Free energy of the three-species Widom–Rowlinson gas on the triangular lattice

The infinite triangular lattice has a site at each integer (x,y). Bonds join sites that differ by (1,0), (0,1) or (1,−1). Each site is empty (0, with n = 0) or holds a particle a, b or c (n = 1). cᵢⱼ is 1 for two particles of different species and otherwise 0. The Boltzmann weight has a factor (1 − cᵢⱼ) for each bond and (1/5)^nᵢ for each site. Z sums these weights on a box of N sites with free boundaries. Bound p = lim (ln Z)/N, which is −βf per site.

Bounds are rounded outwards (lower ones down, upper ones up). Gaps and percentages come from the printed numbers.

Give the states 0, a, b, c independent probabilities (5/6, 0, 1/6, 0) on every site, which breaks no exclusion. By Gibbs–Bogoliubov, p is at least any state's entropy plus its mean log weight, here 0.4506 + (1/6) ln(1/5), so p ≥ 0.1823.

Order the sites by y, then x, and write the weight as a product of one factor W per site, which depends on that site and on a few earlier ones, its shield. Summing over the last site turns its W into a number R(shield), and so on backwards, so each site multiplies Z by between min R and max R. Moving a positive factor from some sites in one W to their translates in another leaves p unchanged, and can make R more even. Site 0 is the origin, and its shield is the first k of 1, 2, … = (−1,0), (1,−1), (0,−1), (2,−1), (3,−1), (−2,0), (4,−1), (−3,0), (5,−1), (−4,0). Shield states are listed up to permuting the species. States that break an exclusion within the shield cannot occur, and are left out.

With nothing moved, only the sites that interact with site 0 matter.
With the exclusion already obeyed on 1–3 and 2–3, W = (1 − c₀₁)(1 − c₀₂)(1 − c₀₃) · (1/5)^n₀, so R(000) = 1 + 3×1/5 = 8/5, R(ab0) = 1, and otherwise R = 6/5.
Hence 1 ≤ e^p ≤ 8/5, and 0.000 ≤ p ≤ 0.471.

At k = 3, move factors from 1 to 0; 2 to 0; 3 to 0 and 2,3 to 0,1.
With the exclusion already obeyed on 1–3 and 2–3, W = (1 − c₀₁)(1 − c₀₂)(1 − c₀₃) · (1/5)^n₀ · (7/8)^(3n₀ − n₀n₁ − n₁ − n₂ + n₂n₃ − n₃), so R(000) = 1 + 3×0.134 = 1.402, R(00a) = R(0a0) = R(0aa) = 1.143 + 0.153 = 1.296, R(a00) = 1.143 + 0.175 = 1.318, R(a0a) = R(aa0) = R(aaa) = 1.306 + 0.200 = 1.506, R(ab0) = 1.306.
Hence, rounding outwards, 1.295 ≤ e^p ≤ 1.507, and 0.258 ≤ p ≤ 0.411.

At k = 4, move factors from 1 to 0; 2 to 0; 3 to 0; 1,3 to 0,2 and 1,2 to 0,4.
With the exclusion already obeyed on 1–3, 2–3 and 2–4, W = (1 − c₀₁)(1 − c₀₂)(1 − c₀₃) · (1/5)^n₀ · (8/9)^(2n₀ − n₀n₂ − n₁ + n₁n₃ − n₃) · (10/11)^(n₀ − n₂) · (24/25)^(c₀₄ − c₁₂), so R(0000) = 1.431, R(000a) = 1.419, R(00ab) = R(a00b) = R(a0ab) = 1.280, R(0a00) = R(0a0a) = 1.100 + 0.178 = 1.278, R(0aa0) = R(0aaa) = R(aa00) = R(aa0a) = R(aaa0) = R(aaaa) = 1.238 + 0.200 = 1.438, R(ab00) = R(ab0b) = 1.289, and otherwise R = 1.287.
Hence, rounding outwards, 1.277 ≤ e^p ≤ 1.438, and 0.244 ≤ p ≤ 0.364.

Next, arbitrary moved factors are optimized for each side separately, the lower one by a local search. The upper bound is then the Markov entropy decomposition, which replaces the entropy per site by that of a site given its shield. Gaps are relative to Δ ≈ 0.306, the midpoint of the best bounds.
k | shield states | p ≥ | p ≤ | gap/Δ | time
3 | 9 | 0.302 | 0.339 | 12% | 0.1 s
4 | 21 | 0.3031 | 0.3070 | 1.3% | 0.2 s
5 | 51 | 0.3031 | 0.3069 | 1.2% | 0.3 s
6 | 127 | 0.30578 | 0.30630 | 0.17% | 0.6 s
7 | 323 | 0.30580 | 0.30630 | 0.16% | 0.9 s
8 | 835 | 0.305853 | 0.305919 | 0.022% | 4 s
9 | 2,187 | 0.305853 | 0.305901 | 0.016% | 21 s
10 | 5,787 | 0.3058810 | 0.3058897 | 0.0028% | 27 s

Adding (2,−1) at k = 4 divides the gap by 9.5, while adding (3,−1) at k = 5 removes 2.6% of it. The Bethe approximation, 0.30671, lies 0.27% of Δ above the best upper bound. At k = 7, the upper bound is 0.471 with nothing moved, 0.3865 with one-site factors, 0.30701 with pairs and 0.30630 with triples, as with all factors.

The local distribution that attains the k = 10 upper bound has, uncertified, ⟨nᵢ⟩ = 0.192, against 0.167 in the product state. With the weight (1/5)^(nᵢ) changed to w^(nᵢ), the bounds on p are these.
w | product state ≥ | k = 7 ≥ | k = 7 ≤
1/15 | 0.064 | 0.142948 | 0.142991
1/8 | 0.117 | 0.22488 | 0.22507
1/6 | 0.154 | 0.27226 | 0.27260
1/5 | 0.182 | 0.30580 | 0.30630
1/4 | 0.223 | 0.35075 | 0.35153
1/3 | 0.287 | 0.4154 | 0.4169
1/2 | 0.405 | 0.5203 | 0.5239